Temple and Schur bounds for Fe₃ as a triangle

All 3 sites are Fe³⁺ (s = 5/2). H = Σ J Sᵢ·Sⱼ over 3 bonds (model values, cm⁻¹):
J = 40 on 2–3
J = 25 on 1–2
J = 20 on 1–3
Bound E(S), the lowest energy of total spin S, and find the ground state's spin.

Bounds are rounded outwards (lower ones down, upper ones up), and the squared elements w and the terms of Schur's sum are rounded up. Errors and differences come from the printed numbers.

With S(…) summing spins, H is H₀ = 40 S₂·S₃ + 20 S₁·S(2,3) plus V = 5 S₁·S₂. If S(2,3) has spin a, H₀ has Kambe's levels ε = 10 a(a+1) + 10 S(S+1) − 437.5. Also 5 S₁·S₂ ≥ −5×(5/2)×(5/2 + 1) = −43.75.

By Weyl, a sector's nth level is at least its nth ε − 43.75; ρ is this bound for n = 2. Its first Kambe state has ⟨H⟩ = η ≥ E, where each bond of V adds J × projection factors × the dot product of the groups it joins. V's squared elements w to other states follow from 6j symbols, and only nonzero ones are listed. Temple gives E ≥ η − Σw/(ρ − η) if η < ρ. The Schur complement gives E ≥ L if L < ρ and Σ w/(ε − 43.75 − L) ≤ η − L.

S = 3/2, 4 multiplets: a = 1 at ε = −380, 2 at −340, 3 at −280, 4 at −200.
  η = −380 + 5×(1/2)×(−7/2) = −388.75, and ρ = −383.75.
  To a = 2 at −340: w = 5²×42/5 = 210
  Temple: E ≥ −388.75 − 210/5 ≥ −430.75, worse than Weyl's −423.75.
  Schur: L = −400.96 works, as 210/17.21 ≤ 12.203 ≤ 12.21.

S = 1/2, 2 multiplets: a = 2 at ε = −370, 3 at −310.
  η = −370 + 5×(1/2)×(−7) = −387.5, and ρ = −353.75.
  To a = 3 at −310: w = 5²×27/16 < 42.19
  Temple: E ≥ −387.5 − 42.19/33.75 ≥ −388.76.
  Schur: L = −388.71 works, as 42.19/34.96 ≤ 1.207 ≤ 1.21.

S = 5/2, 6 multiplets: a = 0 at ε = −350, 1 at −330, 2 at −290, 3 at −230, …
  η = −350 + 0 = −350, and ρ = −373.75.
  To a = 1 at −330: w = 5²×1225/48 < 638.1
  Temple fails, as η ≥ ρ.
  Schur: L = −389.79 works, as 638.1/16.04 ≤ 39.782 ≤ 39.79.

Diagonalization certifies −394.1692 ≤ E(3/2) ≤ −394.1691. Errors from that upper end, relative to η − E ≈ −388.75 + 394.1691 = 5.4191, with Schur and Ritz keeping the lowest Kambe states exactly:
  Weyl: ≥ −423.75 (546%)
  Temple: ≥ −430.75 (675%)
  1 state: ≥ −400.96 (125%), ≤ −388.75 (100%)
  2 states: ≥ −394.234 (1.2%), ≤ −393.97 (3.7%)
  3 states: ≥ −394.1693 (<0.01%), ≤ −394.1682 (0.017%)
With the true second level, about −351.27, in place of ρ, Temple's formula would give −388.75 − 210/37.48 ≈ −394.35, an error of 3.3%.

For other spins Weyl gives E(7/2) ≥ −303.75 from a = 1, E(9/2) ≥ −173.75 from a = 2, E(11/2) ≥ −3.75 from a = 3, and no less for the rest. So S = 3/2 is lowest, by between −389.79 + 394.1691 = 4.3791 and −387.5 + 394.1692 = 6.6692 cm⁻¹.